Six spin-½ fermions on Haldane's sphere at 2l = 5 with Gaussian repulsion in graphene's n = 1 level, total spin 0

N = 6 spin-½ fermions share the 6 orbitals of one Landau level on a sphere, a finite shell with l = 5/2. That is the value 2l = N − 1 of the ferromagnetic ν = 1 state. With n_m the number of pairs of angular momentum 2l − m (spin triplets for odd m, singlets otherwise), and Haldane's pseudopotentials V_m as coefficients,
H = 0.38 n₀ + 0.264 n₁ + 0.183 n₂ + 0.128 n₃ + 0.094 n₄ + 0.078 n₅.
These are the rounded values for exp(−r²/2) in graphene's n = 1 level (equal parts of n = 0 and n = 1), with r the chord in magnetic lengths ℓ and radius √2. There is no neutralizing background. Bound the lowest energy E with total spin S = 0.

After allowing for any numerical error, bounds are rounded outwards (lower ones down, upper ones up), and the certificate's constant down. Gaps come from the printed numbers.

The 6 numbers n_m ≥ 0 sum to 15, of which S(S + 1)/2 + 3N(N − 2)/8 = 9 are triplets. Spread evenly over the pair states they give 3.497, the mean energy of all 175 states with S = S_z = 0. The best S = 0 vector in 48 occupation states (20 ms) gives E ≤ 3.144. Gaps to the upper bound are given as shares of the 0.353 gained below that mean.

Minimizing ⟨H⟩ over mean n_m, under conditions that every state obeys, bounds E from below. The rank-k density multipole has the square G_k = 6 + 2 Σ R_k(m) n_m ≥ 0, where the 6j symbol in R_k(m) = 6(−1)^m{5/2 5/2 5−m; 5/2 5/2 k} makes it a polynomial in x = (5 − m)(6 − m)/17.5 − 1: R₁ = x, R₂ = (105 x² + 6 x − 35)/64. The spin density gives G′_k = 18 + 2 (Σ_triplet − 3 Σ_singlet) R_k n_m ≥ 0.
With G₁ alone, the minimum 3.066 has n₁ = 6, n₂ = 6 and n₃ = 3, where R₁ ≈ 0.143, −0.314, −0.657 and G₁ = 0.
With G₁ and G₂ alone, the minimum 3.093 has n₁ = 59/7, n₂ = 2.6, n₃ = 4/7 and n₄ = 3.4, where R₂ ≈ −0.500, −0.414, 0.100, 0.657 and G₁ = G₂ = 0.
With G₁, …, G₃ alone, the minimum 3.094 has n₀ = 1/6, n₁ = 111/14, n₂ = 17/6, n₃ = 15/14 and n₄ = 3, where R₃ ≈ 0.119, −0.452, 0.376, 0.414, −0.314 and G₁ = G₂ = G₃ = 0.
Each row gives the bound, and the multipole that its minimum violates most (relative to its constant term), both from unrounded n_m.
conditions | E ≥ | gap | worst multipole | time
G_k, k ≤ 1 | 3.066 | 22% | G₂ = −4.4 | <1 ms
G_k, k ≤ 2 | 3.093 | 14% | G₃ = −1.3 | <1 ms
G_k, k ≤ 3 | 3.094 | 14% | all ≥ 0 | <1 ms
all G_k, G′_k | 3.094 | 14% | all ≥ 0 | <1 ms
Onsager's choice, subtracting the potential's own multipole expansion, gives 3.089 (gap 16%).

A rounded certificate for the full linear program subtracts
0.0906 G₁ + 0.007 G₂ + 0.0003 G₃ − 0.0001 (triplets − 9)
from H, leaving the constant −0.58830 and pair energies ≥ 0.24548. So E ≥ 15·0.24548 − 0.58830 ≥ 3.093. The best trial state's excess of 0.051 over that sits, by unrounded values, in G₂ (52%), G₁ (42%) and G₃ (5%), with the other 1% in smaller terms. The unrounded certificate, which isn't printed, proves the stronger 3.094.

For cubic O, O†O + OO† has no three-body part, so it constrains the n_m too. Its positivity for O = a†a†a† (T1: 10 blocks up to 2×2, 10 ms) gives 3.108 (gap 10%). Adding O = a†a†a (T2: 15 blocks up to 6×6, 20 ms) leaves the bound as it is. In all, 3.108 ≤ E ≤ 3.144, with the lower bound from the run with T1, whose own certificate isn't printed.

The mean n_m at each optimum, and the structure factor from all the unrounded n_m (uncertified):
m | x | spread evenly | linear program | + T1, T2 | best trial
0 | 0.71 | 3.14 | 0.17 | 0.97 | 2.25
1 | 0.14 | 5.40 | 7.93 | 6.63 | 3.84
2 | −0.31 | 2.00 | 2.83 | 2.46 | 3.24
3 | −0.66 | 3.00 | 1.07 | 2.29 | 4.67
4 | −0.89 | 0.86 | 3.00 | 2.57 | 0.52
5 | −1.00 | 0.60 | 0 | 0.08 | 0.50
G_k/6 for k = 1, …, 5, linear program: 0, 0, 0, 0.67, 1.64.
+ T1, T2: 0.00, 0.34, 0.37, 0.53, 1.36.
Best trial: 0.04, 0.62, 1.34, 0.66, 0.50.

The same conditions, spin by spin:
S | E ≥ | E ≤
0 | 3.108 | 3.144
1 | 3.106 | 3.115
2 | 3.101 | 3.121
3 | 3.093 | 3.095
So the ground state has S = 3.